Extinction rate of a population with infection, one-way infection, drift and triplet annihilation

Each site of an infinite chain is empty (0) or holds a particle (1). Strings of adjacent sites change as follows:
1 → 0 at rate 1
10 → 11 and 01 → 11 at rate 0.5 each
10 → 11 at rate 0.5
01 → 10 at rate 1.5
111 → 000 at rate 2
Bound the gap α above the empty state: the supremum of the rates at which the mean particle number decays exponentially from every finite start.

Bounds are rounded outwards (lower ones down, upper ones up). The percentage width comes from the printed bounds.

Let [w] count the occurrences of a pattern w, with * for any site, and let a prime denote the expected rate of change. Empty sites can be eliminated, as in [10] = [1] − [11]. Then
[1]′ = 0.5[1] − 1.5[11] − 6[111]
[11]′ = 1.5[1] − 5[11] + 3[1*1] − 5.5[111] − 4[1111]
[1*1]′ = 3[11] − 5[1*1] − 3.5[111] + 3[1**1] − 2[1*11] + 0.5[11*1] − 4[1111] − 2[1*111] − 2[111*1]
[111]′ = 1.5[11] + 1.5[1*1] − 9.5[111] + [1*11] + 2[11*1] − 5.5[1111] − 4[11111]

Lower bounds. These equations need not close. It is enough to find a combination F, at least a multiple of the particle number, with F′ ≤ −γF in every finite configuration; then α ≥ γ.
- F = [1] has F′ = 0.5[1] − 1.5[11] − 6[111]. On the configurations 1, 11, 101, 111, 1001, 1011, 1101, 1111, −F′/F is −0.50, 0.25, −0.50, 2.50, −0.50, 0, 0, 3.63. In general −F′ + 0.5F = 1.5[11] + 6[111] ≥ 0, which does not show decay.
- F = 10[1] − 3[11] = 7[1] + 3[01] has F′ = 0.5[1] − 9[1*1] − 43.5[111] + 12[1111]. On the configurations 1, 11, 101, 111, 1001, 1011, 1101, 1111, −F′/F is −0.05, −0.06, 0.40, 2.13, −0.05, 0.28, 0.28, 2.94. In general −F′ + 0.06F = 0.01[1] + 0.09[010] + 9[101] + 40.41[111] + 12[0111] ≥ 0, which does not show decay.
- F = 20[1] − 9[11] − 5[1*1] + [111] = 7[1] + 8[01] + 5[001] + 4[011] has F′ = −3.5[1] + 1.5[11] − 0.5[1*1] − 62.5[111] − 15[1**1] + 11[1*11] − 0.5[11*1] + 50.5[1111] + 10[1*111] + 10[111*1] − 4[11111]. On the configurations 1, 11, 101, 111, 1001, 1011, 1101, 1111, −F′/F is 0.18, 0.18, 0.21, 1.86, 0.55, 0.29, 0.54, 1.99. In general −F′ − 0.17F = 0.1[1] + 0.03[11] + 1.35[101] + 1.68[111] + 52[0111] + 15[1001] + 4[1011] + 5.5[1101] + 10[00111] + 10[01101] + 16[01111] ≥ 0, so α ≥ 0.17.

Upper bounds. Ending the process once its particles span more than 3 sites only speeds the decay. The shapes 1, 11, 101, 111 then have the generator G = [[−2.5,1.5,0,0], [2,−5,1.5,1.5], [2,1.5,−8,1.5], [0,2,1,−8]]. The vector f = (22, 19, 12, 7) has −Gf = (26.5, 22.5, 13, 6) ≤ 1.21f, so α ≤ 1.21. Widths 2, 4, 6, 9, 12 with f optimized give 1.62, 0.910, 0.680, 0.571, 0.539 (the last in 5 s).

An F with F′ ≥ −γF likewise gives α ≤ γ. Linear programs over the patterns up to each length, verified in integers, give:
length | α ≥ | α ≤ | seconds
1 | fails (≈ −0.50) | 7.00 | 0.2
2 | fails (≈ −0.055) | 2.50 | 0.2
3 | 0.185 | 1.79 | 0.2
4 | 0.398 | 1.09 | 0.2
5 | 0.473 | 0.793 | 0.4
6 | 0.503 | 0.673 | 0.7
8 | 0.520 | 0.579 | 11

So 0.520 ≤ α ≤ 0.539, a width of 3.5% of the upper bound. Of the lengths tried, 3 is the first to prove exponential extinction.